Temple's bound for H₆⁵⁺ as a piece of the face-centred cubic lattice

Nuclei 1–6, each of charge 1, are fixed at (0,0,2), (0,1,1), (1,1,0), (1,1,2), (1,2,1) and (2,2,2), in units of 3/√2. An electron in ℝ³, at distances r₁, …, r₆ from them, has H = −½Δ − 1/r₁ − … − 1/r₆ in atomic units. We enclose its ground energy E from a trial function's mean ⟨H⟩ and variance σ².

Bounds are rounded outwards (lower ones down, upper ones up), and gaps come from the printed numbers. Each basis's ⟨H⟩ and Eckart's numerator are rounded up, and ρ and Eckart's denominator down.

The point group Cs makes the sites within {1,6} and {2,5} equivalent. The distances, which the sums use unrounded, are
site | to 1 | to 2 | to 3 | to 4 | to 5 | to 6 | others' charge/distance, summed | ⟨H⟩ in its 1s orbital
1 | 0 | 3 | 5.20 | 3 | 5.20 | 6 | 1.22 | −1.71
2 | 3 | 0 | 3 | 3 | 3 | 5.20 | 1.53 | −2.01
3 | 5.20 | 3 | 0 | 4.24 | 3 | 5.20 | 1.29 | −1.78
4 | 3 | 3 | 4.24 | 0 | 3 | 3 | 1.57 | −2.06

The ground state has no node, so the group leaves it unchanged, and all trial functions below are invariant too. If ρ is at most the next level of that symmetry, then ⟨(H−E)(H−ρ)⟩ ≥ 0, so E ≥ ⟨H⟩ − σ²/(ρ − ⟨H⟩) once ⟨H⟩ < ρ. Birman–Schwinger with N Sturmian shells on each of the 6 sites and a bounded tail certifies these floors under the first three such levels:
N | lowest | second | third | time
2 | −3.58 | −3.56 | −3.55 | 30 ms
4 | −2.37 | −2.17 | −2.07 | 40 ms
6 | −2.27 | −1.99 | −1.80 | 0.1 s
8 | −2.26 | −1.96 | −1.75 | 0.5 s
10 | −2.249 | −1.948 | −1.732 | 2.1 s
So take ρ = −1.95.

As a first trial function u, add up
−e^(−0.1rᵢ²) + 2e^(−0.8rᵢ²) for i = 1,6;
e^(−0.1rᵢ²) + 8e^(−0.8rᵢ²) for i = 2,5;
3e^(−0.8r₃²);
2e^(−0.1r₄²) + 10e^(−0.8r₄²).
With T = −½Δ and V = T − H, normalized u has ⟨T⟩ = 0.520, ⟨V⟩ = 2.632, ‖Tu‖² = 0.914, 2⟨Tu,Vu⟩ = 3.716 and ⟨V²⟩ = 7.821. So ⟨H⟩ is in [−2.112, −2.111] and σ² = ‖Hu‖² − ⟨H⟩² ≈ 0.914 − 3.716 + 7.821 − 4.460, from unrounded integrals, is at most 0.561, which gives E ≥ −2.112 − 0.561/0.161 ≥ −5.60.

Now give each site Gaussians with exponents 0.02×2.5ʲ, j = 0–31 for s, 1–10 for p, 1–6 for d and 2–4 for f, and keep their combinations of that symmetry; the interval integrals take 18 s. Temple uses the Ritz vector, and Lehmann's bound is Temple's maximized over the basis, which grows in j or in angular momentum, whichever gives the smaller σ². The split is the percentage of σ² within 0.12 of a site, from 0.12 to 1.2, and beyond 1.2 (uncertified).
basis | size | ⟨H⟩ | σ² ≤ | split | Temple | Lehmann | its gap/(−E)
s, j≤3 | 16 | −2.150 | 0.323 | 31/50/19 | −3.77 | −3.66 | 67%
s, j≤6 | 28 | −2.198 | 0.248 | 68/18/14 | −3.20 | −3.06 | 38%
s, j≤10 | 44 | −2.200 | 0.0964 | 43/20/37 | −2.59 | −2.54 | 15%
sp, j≤10 | 144 | −2.241 | 0.0400 | 90/3/7 | −2.38 | −2.37 | 5.8%
sp, j≤15 | 164 | −2.2416 | 0.00767 | 49/13/38 | −2.268 | −2.267 | 1.1%
spd, j≤15 | 260 | −2.2431 | 0.00410 | 92/3/5 | −2.258 | −2.257 | 0.62%
spd, j≤20 | 280 | −2.24312 | 0.000719 | 54/15/31 | −2.2456 | −2.2453 | 0.097%
spd, j≤25 | 300 | −2.24312 | 0.000386 | 13/29/58 | −2.2445 | −2.2442 | 0.048%
spdf, j≤25 | 366 | −2.243180 | 9.65×10⁻⁵ | 48/23/29 | −2.24351 | −2.24343 | 0.011%
spdf, j≤31 | 390 | −2.243180 | 6.03×10⁻⁵ | 16/38/46 | −2.24339 | −2.24331 | 0.0058%
In the last row Temple's bound is 6.03×10⁻⁵/0.293 ≈ 0.00021 under ⟨H⟩, and beats the Sturmian floor −2.249.

Raising the top exponent from 18626 to 1.8×10⁶ divides σ² by 5.7 and lifts Temple's bound by 0.012, while the unrounded ⟨H⟩ moves by 8×10⁻⁹. A missing cusp costs variance in proportion to (charge × ψ)² at the site. The best ψ has |ψ| = 0.073 at {1,6}, |ψ| = 0.28 at {2,5}, |ψ| = 0.10 at {3} and |ψ| = 0.32 at {4}, which, counting every site, predicts shares of 4%, 56%, 3% and 37% (rounded to total 100%); within 0.12 of the sites, the row spd, j≤15 has 4%, 56%, 4% and 36%.

Leaving out some of the 390 functions moves the two unrounded bounds as follows:
left out | ⟨H⟩ rises by | Lehmann falls by
j>10 | 7.0×10⁻⁶ | 0.11
exponents up to 0.05 | 4.1×10⁻⁷ | 6.0×10⁻⁶
p | 0.0013 | 0.019
d | 0.0010 | 0.0080
f | 5.6×10⁻⁵ | 0.00071
those on {1,6} | 0.0023 | 0.0050
those on {2,5} | 0.031 | 0.033
those on {3} | 0.0020 | 0.0024
those on {4} | 0.019 | 0.010

The second level's floor from N = 2, −3.56, is under E itself and can't serve as ρ. With ρ = −2.17 from N = 4, Temple's last gap would be 0.00082 in place of 0.00021. Lehmann's method with two levels under ρ = −1.74 gives E ≥ −2.24326. Its floor for the second level of this symmetry, with the second Ritz value, puts that level in [−1.93866, −1.93852], which is [0.30452, 0.30474] above E. By Eckart's inequality, at most (⟨H⟩ − E)/(ρ − E) ≤ 8.0×10⁻⁵/0.293 ≤ 0.00028 of the last Ritz vector's squared norm lies outside the true state. Altogether −2.24326 ≤ E ≤ −2.24318.